Exact dimer ground states of a spin-(1, 1, ½, ½) chain with two dimers per cell

Each cell n ∈ ℤ has spins aₙ, bₙ, cₙ and dₙ of lengths 1, 1, ½ and ½ (ħ = 1), in that order. With Tₙ = aₙ + bₙ and Uₙ = cₙ + dₙ,

H = D + λV, D = Σₙ [0.5 Tₙ² + 0.5 Uₙ²], V = Σₙ [dₙ·Tₙ₊₁ + 2 cₙ·Tₙ + bₙ·Uₙ + bₙ₊₁·Uₙ].

Singlets on these dimers have energy 0. Bracket the range −λ₋ ≤ λ ≤ λ₊ in which no state is lower.

Bounds are rounded outwards (lower ones down, upper ones up), but values after ≈ are rounded to the nearest. Percentages come from the printed bounds.

If C is a spin, or a sum of spins, outside a dimer of total spin T, and has length at most ℓ, then −r T²/2 ≤ C·T ≤ ℓ T²/2, with r = 1 for ℓ = ½ and ℓ + 1 otherwise, the triplet being the worst case. H ≥ 0 as long as each dimer's term in D pays for its terms in λV.

For λ > 0, the terms of V, grouped by dimer, obey (dₙ₋₁ + cₙ)·Tₙ + cₙ·Tₙ ≥ −(2 + 1) Tₙ²/2 and (bₙ + bₙ₊₁)·Uₙ ≥ −3 Uₙ²/2, so λ₊ ≥ 1/3. H is also the sum of the translates of

0.5 T₂² + 0.25 U₁² + 0.25 U₂² + λ[d₁·T₂ + 2 c₂·T₂ + b₂·U₂ + b₂·U₁],

which on c₁…d₂ first turns negative at |λ| = 0.4236 for total spin 0, 0.371998 for 1, 0.4737 for 2 and 1.8284 for 3 (and no sooner for any other), so λ₊ ≥ 0.371.

Any state with ⟨λV⟩ < 0 wins once |λ| > ⟨D⟩/|⟨V⟩|. Trial states that gained little or nothing are left out. As a product state that repeats every two cells, couple a₁ + c₁ (spin 3/2) with b₁ to total spin ½, pointing up, so that ⟨a₁·b₁⟩ = −5/3, ⟨b₁·c₁⟩ = −5/6, ⟨aᶻ₁⟩ = 5/9, ⟨cᶻ₁⟩ = 5/18 and ⟨bᶻ₁⟩ = −1/3; couple d₁ + a₂ (spin 3/2) with b₂ to total spin ½, pointing up, so that ⟨d₁·b₂⟩ = −5/6, ⟨a₂·b₂⟩ = −5/3, ⟨dᶻ₁⟩ = 5/18, ⟨aᶻ₂⟩ = 5/9 and ⟨bᶻ₂⟩ = −1/3; couple c₂ with d₂ to a singlet, so that ⟨c₂·d₂⟩ = −3/4. Per cell this has ⟨D⟩ = 121/162 and ⟨V⟩ = −77/54, so λ₊ ≤ 11/21 ≈ 0.5238. The best state of a finite run, with singlets elsewhere, gives λ₊ ≤ 0.4783 on a₁…b₂ (total spin 1), 0.4403 on a₁…d₂ (1) and 0.4288 on c₁…d₃ (1). Matrix-product states of bond dimension χ give λ₊ ≤ 1.5863/3.8866 ≤ 0.4082 (χ = 8), 1.0484/2.5970 ≤ 0.4037 (χ = 16) and 0.9616/2.3880 ≤ 0.4027 (χ = 32). The shares printed above for c₁…d₂ are rounded, so its optimized bound below is higher. Sharing each term among its copies in a cluster, equally or optimally, gives these lower bounds on λ₊:

best cluster tried of each length | equal shares | optimized | short of 0.4027 by | time
c₁…d₂ | 0.3719 | 0.373 | 7.4% | 0.02 s
c₁…a₃ | 0.3719 | 0.373 | 7.4% | 0.03 s
a₁…d₂ | 0.317 | 0.381 | 5.4% | 0.1 s
d₁…d₃ | 0.3249 | 0.381 | 5.4% | 0.6 s
c₁…d₃ | 0.358 | 0.388 | 3.7% | 4 s

So 0.388 ≤ λ₊ ≤ 0.4027. The lower bound comes from the row c₁…d₃, and the upper from the state with χ = 32, by separate certificates that are not printed.

For λ < 0, the terms of −V, grouped by dimer, obey −(dₙ₋₁ + cₙ)·Tₙ − cₙ·Tₙ ≥ −(1 + 1/2) Tₙ²/2 and −(bₙ + bₙ₊₁)·Uₙ ≥ −2 Uₙ²/2, so λ₋ ≥ 1/2. H is also the sum of the translates of

0.5 T₂² + 0.25 U₁² + 0.25 U₂² + λ[d₁·T₂ + 2 c₂·T₂ + b₂·U₂ + b₂·U₁],

which on c₁…d₂ first turns negative at |λ| = 0.6413 for total spin 1, 0.6201 for 2, 0.6728 for 3 and 0.8000 for 4 (and no sooner for any other), so λ₋ ≥ 0.62.

As a product state that repeats every cell, point a₁, b₁, c₁, d₁ up. Per cell this has ⟨D⟩ = 4 and ⟨V⟩ = 5, so λ₋ ≤ 4/5. Finite runs give λ₋ ≤ 0.7964 on a₁…b₂ (total spin 1), 0.7342 on a₁…d₂ (1) and 0.7093 on c₁…d₃ (1). Matrix-product states give λ₋ ≤ 2.2210/3.2667 ≤ 0.6799 (χ = 4), 1.4895/2.3145 ≤ 0.6436 (χ = 8) and 1.3419/2.1019 ≤ 0.6385 (χ = 16). Clusters give these lower bounds on λ₋:

best cluster tried of each length | equal shares | optimized | short of 0.6385 by | time
c₁…d₂ | 0.620 | 0.620 | 2.9% | 0.04 s
c₁…a₃ | 0.620 | 0.620 | 2.9% | 0.06 s
c₁…b₃ | 0.458 | 0.625 | 2.1% | 0.2 s
c₁…c₃ | 0.515 | 0.6259 | 2.0% | 0.7 s
c₁…d₃ | 0.581 | 0.6316 | 1.1% | 3 s

So 0.6316 ≤ λ₋ ≤ 0.6385. The lower bound comes from the row c₁…d₃, and the upper from the state with χ = 16, by separate certificates that are not printed.